Two-electron density-matrix bounds for triplet cyclopentane-1,3-diyl (C₅H₈), (10e, 10o)

The model geometry, chosen for the triplet, is C2v, with these bond lengths in Å: C1–C2, C2–C3 1.48; C1–C5, C3–C4 1.48; C4–C5 1.54; C1–H1, C3–H4 1.07; C2–H2, C2–H3 1.11; C4–H5, C4–H6, C5–H7, C5–H8 1.10. Angles: C3–C2–C1 104°, H2–C2–C1 112°, H1–C1–C2 124°, H7–C5–C1 111°. Dihedrals: H7–C5–C1–C2 121°, C3–C2–C1–C5 0°, H2–C2–C1–C5 about −121°, H1–C1–C2–C3 180°. H is the Coulomb Hamiltonian of 10 electrons in the 10 natural orbitals of a ³B₂ CASSCF/6-31G solution, with 14 inner orbitals (8 a₁, 1 b₁, 5 b₂) kept full. This finite model is defined by its integrals in double precision, and its lower bounds say nothing about the continuum.

Orbitals (C2v labels; main atomic weights):
1 (a₁): σ(C–H); H5/H6/H7/H8 1s 44%, C4/C5 2p 40%
2 (b₂): σ(C–H); H5/H6/H7/H8 1s 45%, C4/C5 2p 32%
3 (b₁): σ(C–H); C4/C5 2p 61%, H5/H6/H7/H8 1s 36%
4 (a₂): σ(C–H); C4/C5 2p 50%, H5/H6/H7/H8 1s 47%
5 (b₁): nonbonding; C1/C3 2p 85%, H2/H3 1s 9%
6 (a₂): nonbonding; C1/C3 2p 94%
7 (b₁): σ*(C–H); H5/H6/H7/H8 1s 58%, C4/C5 2p 37%
8 (a₁): σ*(C–H); H5/H6/H7/H8 1s 52%, C4/C5 2s 24%
9 (b₂): σ*(C–C, C–H); H5/H6/H7/H8 1s 53%, C4/C5 2s 24%
10 (a₂): σ*(C–H); C4/C5 2p 49%, H5/H6/H7/H8 1s 48%

The determinant Φ with occupations |2222110000⟩ and unpaired spins up lies at −193.8268 hartree. E is H's lowest triplet eigenvalue, in millihartree (mEh) from there, and −E will be called the correlation energy. How closely does each positivity condition bound E, and what does it forbid?

Energy bounds are rounded outwards (lower ones down, upper ones up). The gaps and percentages that follow come from the printed numbers, and are rounded down where marked ≥.

⟨H⟩ is linear in the one- and two-electron density matrices (the moments), so its minimum under conditions that every state obeys is a lower bound, here certified in interval arithmetic. The minimizing moments are called the optimum. With annihilators a, occupations n = a†a and their total N, ⟨B†B⟩ ≥ 0 for any linear combination B of monomials aa (D), a†a† (Q) or a†a (G). For aaa (T1) or a†aa (T2), the three-electron terms cancel in ⟨B†B + BB†⟩ ≥ 0. With S_z = S = 1, the sum rules are ⟨X(N↑ − 6)⟩ = ⟨X(N↓ − 4)⟩ = ⟨XS₊⟩ = 0 for X = 1 or a†a. They fix 15 ↑↑, 24 ↑↓ and 6 ↓↓ electron pairs, and 6, 24 and 15 hole pairs. The 1,904 distinct moments fill blocks of these sizes.
operators | A₁ | A₂ | B₁ | B₂
D, Q, ΔS_z = 0 | 26 | 24 | 24 | 26
D, Q, ΔS_z = ±1 | 8 | 12 | 12 | 13
G, ΔS_z = 0 | 52 | 48 | 48 | 52
G, ΔS_z = ±1 | 26 | 24 | 24 | 26
T1, ΔS_z = ±1/2 | 114 | 111 | 111 | 114
T1, ΔS_z = ±3/2 | 32 | 28 | 28 | 32
T2, ΔS_z = ±1/2 | 362 | 363 | 363 | 362
T2, ΔS_z = ±3/2 | 114 | 111 | 111 | 114

H couples Φ by V = 122 mEh to a function with occupations |2211111001⟩ that lies Δ = 2168 above it, so those two alone reach about Δ/2 − √(V² + Δ²/4) = −6.8. Full CI (7,460 ³B₂ functions) gives a state Ψ with the leading weights |2222110000⟩ 0.959, |2211111001⟩ 0.0048, |1122110110⟩ 0.0039, |2121110011⟩ 0.0021, |1221110101⟩ 0.0021, |1212111100⟩ 0.0020 and occupations 1.982, 1.982, 1.980, 1.976, 1.000, 1.000, 0.022, 0.020, 0.019, 0.019. Ψ proves E ≤ −72.8930 and is numerically exact, so a lower bound's gap to that is its own slack. Among cheaper upper bounds, CISD (241 functions) gives −70.6, CISDT (1,333 functions) gives −70.8 and CISDTQ (3,703 functions) gives −72.867, with excitations counted by orbital occupations.

In the ladder, Pauli caps each spin orbital at one electron. An eigenvalue is the least value of a condition's mean square over B with coefficients of norm 1, and the last column has those below −10⁻⁵ of the next two conditions, at each optimum.
conditions | E ≥ | gap | gap over −E | seconds | eigenvalues
D | −6474 | 6401.107 | 8782% | 2.1 | Q −3.9, G −20
D+Pauli | −4329 | 4256.107 | 5839% | 2.1 | Q −1.0, G −7.6
DQ | −508 | 435.107 | 597% | 2.2 | G −2.8, T1 −0.50
DG | −78.48 | 5.587 | 7.7% | 2.8 | Q −0.018, T1 −0.018
DQG | −76.46 | 3.567 | 4.9% | 2.9 | T1 −0.0026, T2 −0.0041
DQG+T1 | −73.559 | 0.666 | 0.91% | 6.5 | T2 −0.0022
DQG+T2 | −72.9361 | 0.0431 | 0.059% | 75 | –
DQG+T1+T2 | −72.9361 | 0.0431 | 0.059% | 60 | –

D alone lets orbital 1 [σ(C–H)] hold 4.78 electrons, and Pauli closes 34% of the D gap.

The D+Pauli optimum violates Q, for example on orbitals 2, 3 [σ(C–H)]. For B = a†₂↓a†₃↓, B†B = (1−n₂↓)(1−n₃↓) = 1 − n₂↓ − n₃↓ + n₂↓n₃↓ has the rounded mean 0.000 in Ψ, but −0.970 in that optimum. In all, Q closes 90% of the D+Pauli gap. Imposing this inequality alone gives E ≥ −4299, or 0.8% of the gain from Q. All of Q on these 2 orbitals gives E ≥ −4239, or 2.4% of that gain.

The DQ optimum violates G, for example on orbitals 1, 2, 3, 4 [σ(C–H)]. Take B₁ = a†₂↓a₃↑ and B₂ = a†₁↓a₄↑.
rounded mean of | Ψ | DQ
B₁†B₁ = (1−n₂↓)n₃↑ = n₃↑ − n₂↓n₃↑ | 0.008 | −0.085
B₂†B₂ = (1−n₁↓)n₄↑ = n₄↑ − n₁↓n₄↑ | 0.007 | −0.101
B₁†B₂ = a†₃↑a₂↓a†₁↓a₄↑ = −a†₁↓a†₃↑a₄↑a₂↓ | −0.002 | 0.572
The last column's −0.101 for B₂ is already impossible, and the cross term makes it worse. For B = B₁ − B₂, ⟨B†B⟩ = −0.085 − 0.101 − 2×0.572 = −1.330, against 0.019 in Ψ. In all, G closes 99.2% of the DQ gap. Imposing this 2×2 block alone gains next to nothing. All of G on these 4 orbitals gives E ≥ −504, or 0.9% of the gain from G.

The DG optimum violates Q, for example on orbitals 2 [σ(C–H)] and 9 [σ*(C–C, C–H)]. Take B₁ = a†₉↑a†₉↓ and B₂ = a†₂↑a†₂↓.
rounded mean of | Ψ | DG
B₁†B₁ = (1−n₉↑)(1−n₉↓) = 1 − n₉↑ − n₉↓ + n₉↑n₉↓ | 0.9835 | 0.9846
B₂†B₂ = (1−n₂↑)(1−n₂↓) = 1 − n₂↑ − n₂↓ + n₂↑n₂↓ | 0.0025 | −0.0005
B₁†B₂ = a₉↓a₉↑a†₂↑a†₂↓ = a†₂↑a†₂↓a₉↓a₉↑ | −0.0333 | −0.0402
The last column's −0.0005 for B₂ is already impossible, and the cross term makes it worse. For B = B₁ + 15B₂, ⟨B†B⟩ = 0.9846 − 225×0.0005 − 30×0.0402 = −0.3339, against 0.5470 in Ψ. In all, Q closes 36% of the DG gap. Imposing this 2×2 block alone gains next to nothing. All of Q on these 2 orbitals gains next to nothing.

The DQG optimum violates T1, for example on orbitals 1, 3 [σ(C–H)], 7, 8 [σ*(C–H)] and 9 [σ*(C–C, C–H)]. Take B₁ = a₉↓a₇↓a₃↓ and B₂ = a₉↓a₈↓a₁↓ (braces are anticommutators).
rounded mean of | Ψ | DQG
{B₁†, B₁} = n₃↓n₇↓n₉↓ + (1−n₃↓)(1−n₇↓)(1−n₉↓) = 1 − n₃↓ − n₇↓ − n₉↓ + n₃↓n₇↓ + n₃↓n₉↓ + n₇↓n₉↓ | 0.0046 | 0.0034
{B₂†, B₂} = n₁↓n₈↓n₉↓ + (1−n₁↓)(1−n₈↓)(1−n₉↓) | 0.0025 | −0.0001
{B₁†, B₂} = [n₉↓ + (1−n₉↓)]a†₃↓a†₇↓a₈↓a₁↓ = a†₃↓a†₇↓a₈↓a₁↓ | 0.0013 | 0.0013
The last column's −0.0001 for B₂ is already impossible, and the cross term makes it worse. For B = B₁ − 2B₂, ⟨B†B + BB†⟩ = 0.0034 − 4×0.0001 − 4×0.0013 = −0.0022, against 0.0094 in Ψ. In all, T1 closes 81% of the DQG gap. Imposing this 2×2 block alone gains next to nothing. All of T1 on these 5 orbitals gains next to nothing.

The DQG optimum violates T2, for example on orbitals 1, 2, 3, 4 [σ(C–H)]. Take B₁ = a†₄↑a₃↓a₁↓, B₂ = a†₁↑a₂↓a₁↓ and B₃ = a†₃↑a₄↓a₁↓.
rounded mean of | Ψ | DQG
{B₁†, B₁} = n₁↓n₃↓(1−n₄↑) + (1−n₁↓)(1−n₃↓)n₄↑ = n₄↑ + n₁↓n₃↓ − n₁↓n₄↑ − n₃↓n₄↑ | 0.0062 | 0.0068
{B₂†, B₂} = (1−n₁↑)n₁↓n₂↓ + n₁↑(1−n₁↓)(1−n₂↓) | 0.0038 | 0.0049
{B₃†, B₃} = n₁↓(1−n₃↑)n₄↓ + (1−n₁↓)n₃↑(1−n₄↓) | 0.0050 | 0.0022
{B₁†, B₂} = [n₁↓ + (1−n₁↓)]a†₁↑a†₃↓a₄↑a₂↓ = a†₁↑a†₃↓a₄↑a₂↓ | −0.0018 | −0.0018
{B₁†, B₃} = −[n₁↓ + (1−n₁↓)]a†₃↑a†₃↓a₄↓a₄↑ = −a†₃↑a†₃↓a₄↓a₄↑ | −0.0032 | −0.0039
{B₂†, B₃} = [n₁↓ + (1−n₁↓)]a†₂↓a†₃↑a₄↓a₁↑ = a†₂↓a†₃↑a₄↓a₁↑ | −0.0018 | −0.0011
For B = B₁ + B₂ + 2B₃, the last column gives ⟨B†B + BB†⟩ = 0.0068 + 0.0049 + 4×0.0022 − 2×0.0018 − 4×0.0039 − 4×0.0011 = −0.0031, against 0.0064 in Ψ. In all, T2 closes 99% of the DQG gap. Imposing this 3×3 block alone gains next to nothing. All of T2 on these 4 orbitals gains next to nothing.

T2 closes 94% of the DQG+T1 gap. Its eigenvalue −0.0022 at that optimum belongs to B = 0.23 n₁₀↑a₃↑ − 0.21 a†₈↑a₇↑a₁↑ − 0.20 a†₃↓a₄↓a₄↑ + 0.20 a†₉↑a₁₀↑a₁↑ − 0.19 a†₇↑a₁₀↑a₄↑ + …

The optima's moments, here and above, are uncertified. In this selection, n with no arrow counts both spins, and S is an orbital's spin.
rounded mean of | Ψ | DQG+T1+T2 | DQG+T1 | DQG | DQ
n₁ | 1.982 | 1.982 | 1.982 | 1.981 | 1.160
n₂ | 1.982 | 1.982 | 1.981 | 1.980 | 1.160
n₃ | 1.980 | 1.980 | 1.980 | 1.980 | 1.161
n₄ | 1.976 | 1.976 | 1.975 | 1.974 | 1.161
n₅, n₆ | 1.000 | 1.000 | 1.000 | 1.000 | 1.000
n₇ | 0.022 | 0.022 | 0.023 | 0.025 | 0.839
n₈ | 0.020 | 0.020 | 0.021 | 0.020 | 0.840
n₉ | 0.019 | 0.019 | 0.019 | 0.019 | 0.840
n₁₀ | 0.019 | 0.019 | 0.019 | 0.020 | 0.839
a†₇↑a†₇↓a₃↓a₃↑ | −0.038 | −0.038 | −0.037 | −0.037 | −0.061
a†₁₀↑a†₁₀↓a₄↓a₄↑ | −0.037 | −0.037 | −0.035 | −0.030 | −0.061
a†₇↑a†₇↓a₄↓a₄↑ | −0.037 | −0.037 | −0.038 | −0.050 | 0.031
S₅·S₆ | 0.249 | 0.249 | 0.249 | 0.249 | 0.083
S₃·S₄ | −0.005 | −0.005 | −0.003 | −0.004 | 0.159

So −72.9361 ≤ E ≤ −72.8930. CISD provably holds at least 70.6/76.46 ≥ 92.3% of the correlation energy by DQG, and 70.6/72.9361 ≥ 96.7% by DQG+T1+T2.